Two electrons in a prolate quantum dot

Two electrons in a trap with frequencies 2, 2 and 1 have the relative Hamiltonian H = p² + ¼[4(x² + y²) + z²] + λ/r on ℝ³, in oscillator units, with λ = 20. E₁ ≤ E₂ ≤ … are its triplet levels that are odd in z, with angular momentum 0 about that axis.

Bounds, including ρ, are rounded outwards (lower ones down, upper ones up). Gaps come from the printed numbers.

At λ = 0, the levels (i + ½) + 2(j + 1), with i odd and j = 0, 2, …, begin with 3.5 at (1, 0), 5.5 at (3, 0), 7.5 at (1, 2), 7.5 at (5, 0), 9.5 at (3, 2), 9.5 at (7, 0), 11.5 at (1, 4), 11.5 at (5, 2), 11.5 at (9, 0) and 13.5 at (3, 4). The tangent 20/r ≥ 30/3.51 − 10r²/3.51³ takes 0.9250 off each squared trap frequency, leaving modes 0.2739 and 1.7536. So E₁ ≥ 10.711 from 8.5470 + 1.5 × 0.2739 + 1 × 1.7536 and E₂ ≥ 11.259 from 8.5470 + 3.5 × 0.2739 + 1 × 1.7536.

Trial functions are rᵏ Y(l, m = 0) exp(−0.35r²), with θ the angle from the z axis and |l| ≤ k ≤ D. H sends rᵏ to [l(l + 1) − k(k + 1)]rᵏ⁻² + λrᵏ⁻¹ + (1.4k + 2.1)rᵏ + (0.51 − 0.75 cos²θ)rᵏ⁺², and between l = 1, 3 and 5, cos²θ has diagonal 3/5, 23/45, 59/117 and couplings √(12/175) and √(400/6237).

Levels rise with λ, and if Eₙ₊₁ ≥ ρ, a state with mean η < ρ and variance σ² proves Eₙ ≥ η − σ²/(ρ − η). So start from E₁₀ ≥ 13.5, and raise λ while the Ritz value of E₉ (D = 28) stays under that.
λ | Ritz values just below η | η − σ²/(ρ − η) | from here on
4.5 | 11.04, 11.36, 12.89, 13.14 | 13.4134 − (3.4×10⁻⁸)/(13.5 − 13.4134) | E₉ ≥ 13.413
5 | 9.81, 11.21, 11.56, 13.04 | 13.3122 − (7.8×10⁻⁸)/(13.413 − 13.3122) | E₈ ≥ 13.312
5.5 | 9.63, 10.01, 11.38, 11.75 | 13.1955 − (1.4×10⁻⁸)/(13.312 − 13.1955) | E₇ ≥ 13.195
9 | 9.34, 10.90, 11.38, 12.53 | 13.0606 − (1.4×10⁻⁸)/(13.195 − 13.0606) | E₆ ≥ 13.06
10.5 | 8.29, 9.90, 11.43, 11.92 | 13.0097 − (5.0×10⁻⁹)/(13.06 − 13.0097) | E₅ ≥ 13.009
13.5 | 9.33, 10.95, 12.45 | 12.9389 − (1.4×10⁻⁹)/(13.009 − 12.9389) | E₄ ≥ 12.938
14.5 | 9.66, 11.28 | 12.7813 − (1.3×10⁻⁹)/(12.938 − 12.7813) | E₃ ≥ 12.781
19 | 11.06 | 12.6946 − (3.0×10⁻¹⁰)/(12.781 − 12.6946) | E₂ ≥ 12.694

At λ = 20, take ρ = 12.694. The same inequality, Temple's, now bounds E₁ from the unrounded η and σ². E₁'s gap is relative to its Coulomb shift 7.86.
D | functions | E₁ | σ² for E₁ | gap | time
4 | 6 | [8.83, 11.99] | 2.2 | 40% | 6 ms
6 | 12 | [10.85, 11.51] | 0.77 | 8.4% | 8 ms
8 | 20 | [11.22, 11.39] | 0.20 | 2.2% | 10 ms
12 | 42 | [11.3523, 11.3561] | 0.0049 | 0.048% | 20 ms
16 | 72 | [11.355643, 11.355680] | 4.8×10⁻⁵ | 0.00047% | 40 ms
24 | 156 | [11.355677035, 11.355677036] | 1.3×10⁻⁹ | 1.3×10⁻⁸% | 0.098 s
Neither 5.5 nor 11.259 could have served as Temple's ρ for E₁. E₁'s trial state has weights 0.4978, 0.3740, 0.1071, 0.0185, 0.0023, 0.0002 in l = 1, 3, 5, 7, 9, 11, and under 0.0001 in each other l.